An octomino in the magnetic field B = 3

· ■ ■ ·
■ ■ ■ ■
■ ■ · ·

These unit squares have the origin at the picture's lower left corner. Bound the lowest eigenvalue λ₁ of the continuum (−i∇ − A)², with curl A = B and hard walls.

Bounds, including that on |A|, are rounded outwards (lower ones down, upper ones up). Percentages come from the printed bounds.

The flux is 3×8/2π = 3.82 quanta. Take A = B(−0.6y + 0.9, 0.4x − 0.6).

hull corner | A/B | squared
(3, 3) | (−0.9, 0.6) | 1.17
(1, 3) | (−0.9, −0.2) | 0.85
(0, 2) | (−0.3, −0.6) | 0.45
(0, 0) | (0.9, −0.6) | 1.17
(2, 0) | (0.9, 0.2) | 0.85
(4, 1) | (0.3, 1) | 1.09
(4, 2) | (−0.3, 1) | 1.09

So |A| ≤ 1.09B, and by the triangle inequality no √λₙ moves faster than 1.09 per unit of B. If the bound so carried for level n exceeds Ritz value n − 1, Lehmann–Goerisch restores tight lower bounds below n. Each step thus spends at least one level. At B = 0, where Lehmann–Goerisch starts the chain from Liu's bound on a higher level, 3.6343 ≤ λ₁ ≤ 3.6350. Each row carries one bound to the next field, checks it against the Ritz value below it, and encloses λ₁ there.

at the old B | new B | carried bound | Ritz | λ₁
λ₂₇ ≥ 54.58 | 0.1 | (√54.58 − 0.109)² ≥ 52.98 | λ₂₆ ≤ 49.40 | 3.635 to 3.636
λ₂₅ ≥ 48.89 | 0.12 | (√48.89 − 0.0218)² ≥ 48.58 | λ₂₄ ≤ 47.15 | 3.635 to 3.637
λ₂₂ ≥ 44.98 | 0.14 | (√44.98 − 0.0218)² ≥ 44.68 | λ₂₁ ≤ 43.99 | 3.635 to 3.637
λ₂₁ ≥ 43.16 | 0.2 | (√43.16 − 0.0654)² ≥ 42.30 | λ₂₀ ≤ 41.24 | 3.637 to 3.639
λ₁₈ ≥ 39.43 | 0.34 | (√39.43 − 0.1526)² ≥ 37.53 | λ₁₇ ≤ 36.97 | 3.644 to 3.645
λ₁₇ ≥ 36.69 | 0.48 | (√36.69 − 0.1526)² ≥ 34.86 | λ₁₆ ≤ 34.35 | 3.654 to 3.655
λ₁₆ ≥ 34.08 | 0.64 | (√34.08 − 0.1744)² ≥ 32.07 | λ₁₅ ≤ 31.77 | 3.669 to 3.671
λ₁₅ ≥ 31.47 | 0.78 | (√31.47 − 0.1526)² ≥ 29.78 | λ₁₄ ≤ 29.43 | 3.687 to 3.688
λ₁₄ ≥ 29.29 | 0.86 | (√29.29 − 0.0872)² ≥ 28.35 | λ₁₃ ≤ 28.06 | 3.698 to 3.700
λ₁₃ ≥ 27.87 | 0.92 | (√27.87 − 0.0654)² ≥ 27.18 | λ₁₂ ≤ 26.97 | 3.707 to 3.709
λ₁₂ ≥ 26.69 | 1.08 | (√26.69 − 0.1744)² ≥ 24.91 | λ₁₁ ≤ 24.49 | 3.735 to 3.736
λ₁₁ ≥ 24.35 | 1.18 | (√24.35 − 0.109)² ≥ 23.28 | λ₁₀ ≤ 22.89 | 3.754 to 3.756
λ₁₀ ≥ 22.77 | 1.32 | (√22.77 − 0.1526)² ≥ 21.33 | λ₉ ≤ 21.11 | 3.784 to 3.786
λ₉ ≥ 20.94 | 1.52 | (√20.94 − 0.218)² ≥ 18.99 | λ₈ ≤ 18.86 | 3.833 to 3.835
λ₈ ≥ 18.81 | 1.88 | (√18.81 − 0.3924)² ≥ 15.56 | λ₇ ≤ 15.44 | 3.937 to 3.939
λ₇ ≥ 15.38 | 1.92 | (√15.38 − 0.0436)² ≥ 15.03 | λ₆ ≤ 14.85 | 3.950 to 3.952
λ₆ ≥ 14.73 | 2.08 | (√14.73 − 0.1744)² ≥ 13.42 | λ₅ ≤ 13.36 | 4.004 to 4.006
λ₅ ≥ 13.25 | 2.36 | (√13.25 − 0.3052)² ≥ 11.12 | λ₄ ≤ 10.99 | 4.108 to 4.110
λ₄ ≥ 10.93 | 2.64 | (√10.93 − 0.3052)² ≥ 9.005 | λ₃ ≤ 8.853 | 4.225 to 4.227
λ₃ ≥ 8.795 | 3 | (√8.795 − 0.3924)² ≥ 6.621 | λ₂ ≤ 5.841 | 4.3911 to 4.3927

After 20 steps with 1236 quintic functions (9.7 s), 4.3911 ≤ λ₁ ≤ 4.3927, a width of 0.21% of the magnetic shift, which is about 4.3927 − 3.6343 = 0.7584. Also 5.837 ≤ λ₂ ≤ 5.841. The Landau bound λ₁ ≥ B reaches 68% of λ₁, and the diamagnetic bound, which is the field-free 3.6343, reaches 83%. Uncertified, the field-free state has the position covariance C ≈ [0.310, 0.158; 0.158, 0.275], so its shift B² det C/tr C ≈ 0.927 in the best linear gauge is 1.22 times the true one.